Symmetry sectors of the Hubbard model on a triangle

The bonds ⟨ij⟩ are 1–2, 1–3, 2–3. N electrons hop with amplitude −t, and a doubly occupied site costs U. Enclose the lowest eigenvalue E₀, and find its symmetry, for
  (a) N = 4; t = 1; U = 4
  (b) N = 4; t = −1; U = 8
  (c) N = 4; t = 3; U = −2
  (d) N = 4; t = 1; U = −2

The distance from E₀ to the levels of any other sector is rounded down.

(a) Label an empty site 0 and a full one 2, and order the creation operators by site, ↑ before ↓. A symmetry relabels them, and reordering gives a sign. Take Sᶻ = 0, which every multiplet has. Split the 9 states by their signs under the site swap (1 2) and ↑ ↔ ↓. In a sector, the amplitudes of a few configurations fix the rest, and each row below gives Hψ at one of them.

Sector (+ +), on 220, 2↑↓, 202, ↑↓2: [[8, −4, 0, 0], [−1, 5, −1, 1], [0, −2, 8, −2], [0, 2, −2, 4]]. Its characteristic polynomial is x⁴ − 25x³ + 216x² − 748x + 880 = (x − 10)(x − 4)(x² − 11x + 22). The lowest root is 11/2 − √33/2 ≈ 2.6277.

Sector (+ −), on 2↑↓: one level, 5.

Sector (− +), on 2↑↓, 202: [[3, −1], [−2, 8]]. Its polynomial is x² − 11x + 22. The lowest root is 11/2 − √33/2 ≈ 2.6277.

Sector (− −), on 2↑↓, ↑↓2: [[3, −1], [−2, 4]]. Its polynomial is x² − 7x + 10 = (x − 5)(x − 2). The lowest root is 2.

So E₀ = 2, in sector (− −). Every level of the other sectors is at least 0.62 higher. Under ↑ ↔ ↓, total spin S has the sign (−1)^(N/2 − S), and only S = 0 and 1 occur. The spin is 1.

(b) Split the 9 states by their signs under the site swap (1 2) and ↑ ↔ ↓.

Sector (+ +), on 220, 2↑↓, 202, ↑↓2: [[16, 4, 0, 0], [1, 7, 1, −1], [0, 2, 16, 2], [0, −2, 2, 8]]. Its polynomial is x⁴ − 47x³ + 780x² − 5324x + 12496 = (x² − 22x + 88)(x² − 25x + 142). The factor x² − 22x + 88 first vanishes at 11 − √33 ≈ 5.26 and x² − 25x + 142 first vanishes at 25/2 − √57/2 ≈ 8.73. The lowest root is 11 − √33 ≈ 5.2554.

Sector (+ −), on 2↑↓: one level, 7.

Sector (− +), on 2↑↓, 202: [[9, 1], [2, 16]]. Each diagonal entry, less the sizes of the rest of its row, gives the start of a Gershgorin disc: 8, 14. So no level is below 8.

Sector (− −), on 2↑↓, ↑↓2: [[9, 1], [2, 8]]. Gershgorin's discs start at 8, 6. So no level is below 6.

So E₀ = 11 − √33 ≈ 5.2554, in sector (+ +). Every level of the other sectors is at least 0.74 higher. The spin is 0.

(c) Split the 9 states by their signs under the site swap (1 2) and ↑ ↔ ↓.

Sector (+ +), on 220, 2↑↓, 202, ↑↓2: [[−4, −12, 0, 0], [−3, 1, −3, 3], [0, −6, −4, −6], [0, 6, −6, −2]]. Its polynomial is x⁴ + 9x³ − 86x² − 792x − 176 = (x² − 88)(x² + 9x + 2). The factor x² − 88 first vanishes at −2√22 ≈ −9.38 and x² + 9x + 2 first vanishes at −9/2 − √73/2 ≈ −8.77. The lowest root is −2√22 ≈ −9.3808.

Sector (+ −), on 2↑↓: one level, 1.

Sector (− +), on 2↑↓, 202: [[−5, −3], [−6, −4]]. Its polynomial is x² + 9x + 2. The lowest root is −9/2 − √73/2 ≈ −8.7720.

Sector (− −), on 2↑↓, ↑↓2: [[−5, −3], [−6, −2]]. Gershgorin's discs start at −8, −8. So no level is below −8.

So E₀ = −2√22 ≈ −9.3808, in sector (+ +). Every level of the other sectors is at least 0.60 higher. The spin is 0.

(d) Split the 9 states by their signs under the site swap (1 2) and ↑ ↔ ↓.

Sector (+ +), on 220, 2↑↓, 202, ↑↓2: [[−4, −4, 0, 0], [−1, −1, −1, 1], [0, −2, −4, −2], [0, 2, −2, −2]]. Its polynomial is x⁴ + 11x³ + 30x² − 16x − 80 = (x + 2)(x + 5)(x² + 4x − 8). The lowest root is −2 − 2√3 ≈ −5.4641.

Sector (+ −), on 2↑↓: one level, −1.

Sector (− +), on 2↑↓, 202: [[−3, −1], [−2, −4]]. Its polynomial is x² + 7x + 10 = (x + 2)(x + 5). The lowest root is −5.

Sector (− −), on 2↑↓, ↑↓2: [[−3, −1], [−2, −2]]. Gershgorin's discs start at −4, −4. So no level is below −4.

So E₀ = −2 − 2√3 ≈ −5.4641, in sector (+ +). Every level of the other sectors is at least 0.46 higher. The spin is 0.